A two-dimensional donor in a disc with a magnetic field: local-energy bounds

In effective atomic units, H = ½(−i∇ + A)² − 2/r acts in the 2D continuum region r < 0.5, with ψ = 0 at r = 0.5. The vector potential A_φ = 8r describes a uniform field B = 16. States go as e^(imφ). Bound E, the second level with m = 0, from both sides. Levels are counted within that sector.

Bounds, including intermediate ones, are rounded outwards (lower ones down, upper ones up). Gaps and shortfalls come from the printed numbers.

Here ½(m/r + A_φ)² = 32r². The term 32r² is at least 0. Removing the wall at r = 0.5 lowers every level, to the Coulomb level n = 3/2, so E ≥ −2²/(2·1.5²) ≥ −0.8889. A share 0.36 of the kinetic energy holds −2/r above its level n = 1/2, −8/0.36. The other 0.64 sees the empty cavity, whose second level exceeds 60.94, so E ≥ 0.64·60.94 − 8/0.36 ≥ 16.77.

Put r = ½x and write the radial function as f(x). On 0 < x < 1,
  Hf = [−2x f″ − 2f′ − (4 − 8x³)f]/x.
The boundary condition is f(1) = 0. Any such f with one simple node and a bounded local energy e = Hf/f is the second eigenfunction of H − e, with eigenvalue 0, so E lies between the extremes of e. The node is put at x = 4/11. For e to stay finite, f needs f′(0) = −2f(0) (the cusp), f″(1) = −f′(1) and f″(4/11) = −(11/4)f′(4/11).

The simplest choice is f = 26832 − 53664x − 161401x² + 358821x³ − 192731x⁴ + 22143x⁵ = (1 − x)(4 − 11x)(6708 + 11739x − 14776x² + 2013x³). Then e = (376466 − 41546x + 45612x² + 93912x³ − 118208x⁴ + 16104x⁵)/(6708 + 11739x − 14776x² + 2013x³), which is least near x = 0.42 and greatest at x = 1, so 40.3 ≤ E ≤ 65.6.

Degree 6 allows:
  f = (1 − x)(4 − 11x)(124 + 217x − 188x² − 176x³ + 121x⁴) = 496 − 992x − 2643x² + 4503x³ + 1056x⁴ − 3751x⁵ + 1331x⁶,
  f′ = −992 − 5286x + 13509x² + 4224x³ − 18755x⁴ + 7986x⁵,
  f″ = −5286 + 27018x + 12672x² − 75020x³ + 39930x⁴,
  x·Hf = 25112x − 70482x² − 47836x³ + 175390x⁴ − 101972x⁵ + 30700x⁶ + 8448x⁷ − 30008x⁸ + 10648x⁹,
  e = (6278 + 5922x − 7016x² + 1252x³ − 1504x⁴ − 1408x⁵ + 968x⁶)/(124 + 217x − 188x² − 176x³ + 121x⁴).
Expand both polynomials in x^j(1 − x)^(6 − j):
j | numerator | denominator | ratio
0 | 6278 | 124 | 50.63
1 | 43590 | 961 | 45.36
2 | 116764 | 2757 | 42.35
3 | 157968 | 3722 | 42.44
4 | 113546 | 2495 | 45.51
5 | 38554 | 791 | 48.74
6 | 4492 | 98 | 45.84
The denominators are positive, so f has no other zero and e is a weighted mean of the ratios. Rows 2 and 0 prove 42.35 ≤ E ≤ 50.63.

Degree 8 does better:
  f = (1 − x)(4 − 11x)(252 + 441x − 260x² − 654x³ + 329x⁴ + 209x⁵ − 121x⁶) = 1008 − 2016x − 4883x² + 6135x³ + 8266x⁴ − 11293x⁵ + 4114x⁷ − 1331x⁸,
  f′ = −2016 − 9766x + 18405x² + 33064x³ − 56465x⁴ + 28798x⁶ − 10648x⁷,
  f″ = −9766 + 36810x + 99192x² − 225860x³ + 172788x⁵ − 74536x⁶,
  x·Hf = 47128x − 90898x² − 280988x³ + 515458x⁴ + 6108x⁵ − 354092x⁶ + 220040x⁷ − 85020x⁸ + 32912x¹⁰ − 10648x¹¹,
  e = (11782 + 21458x − 22180x² − 13320x³ + 12572x⁴ − 4748x⁵ + 2632x⁶ + 1672x⁷ − 968x⁸)/(252 + 441x − 260x² − 654x³ + 329x⁴ + 209x⁵ − 121x⁶).
Expand both polynomials in x^j(1 − x)^(8 − j):
j | numerator | denominator | ratio
0 | 11782 | 252 | 46.75
1 | 115714 | 2457 | 47.10
2 | 457922 | 9883 | 46.33
3 | 964010 | 21159 | 45.56
4 | 1189042 | 26234 | 45.32
5 | 879562 | 19332 | 45.50
6 | 378434 | 8357 | 45.28
7 | 87762 | 1974 | 44.46
8 | 8900 | 196 | 45.41
Rows 7 and 1, rounded outwards, prove 44.45 ≤ E ≤ 47.10. Subdivision sharpens that to 45.00 ≤ E ≤ 46.83, with e least near x = 0.89.

The next level in the sector is Δ ≈ 87.3 higher. Polynomials that share a numerical solution's node, near x = 0.3661, are fitted to flatten e about its energy. Checked exactly, they give:
degree | lower | upper | gap/Δ | seconds
7 | 45.0 | 46.3 | 0.015 | 0.01
9 | 45.680 | 45.713 | 3.8e-4 | 0.02
11 | 45.69649 | 45.69712 | 7.2e-6 | 0.03
13 | 45.6967968 | 45.6968053 | 9.7e-8 | 0.04

At E ≈ 45.697 the eigenfunction's series begins 1 − 2x − 4.71x² + 6.12x³ + 6.21x⁴ − 6.41x⁵, and f/1008 begins 1 − 2x − 4.84x² + 6.09x³ + 8.20x⁴ − 11.2x⁵. The printed f of degree 8 has ⟨r⟩ ≈ 0.2561, against 0.2554 for the eigenfunction (both uncertified). Its bounds are 0.021 Δ apart, while its mean energy is only 2.4e-5 Δ below E (from unrounded values). With the node held at 4/11, the fit of degree 13 gives only 45.1 ≤ E ≤ 47.0, a gap of 0.022 Δ. The comparison bounds fall short of the best upper bound by 0.53 Δ (free atom) and 0.33 Δ (shared kinetic energy).

Local-energy bounds on the same level as the outer wall moves:
outer wall's r | lower | upper
0.35 | 100.171 | 100.172
0.45 | 57.499 | 57.500
0.5 | 45.696 | 45.697
0.65 | 26.859 | 26.860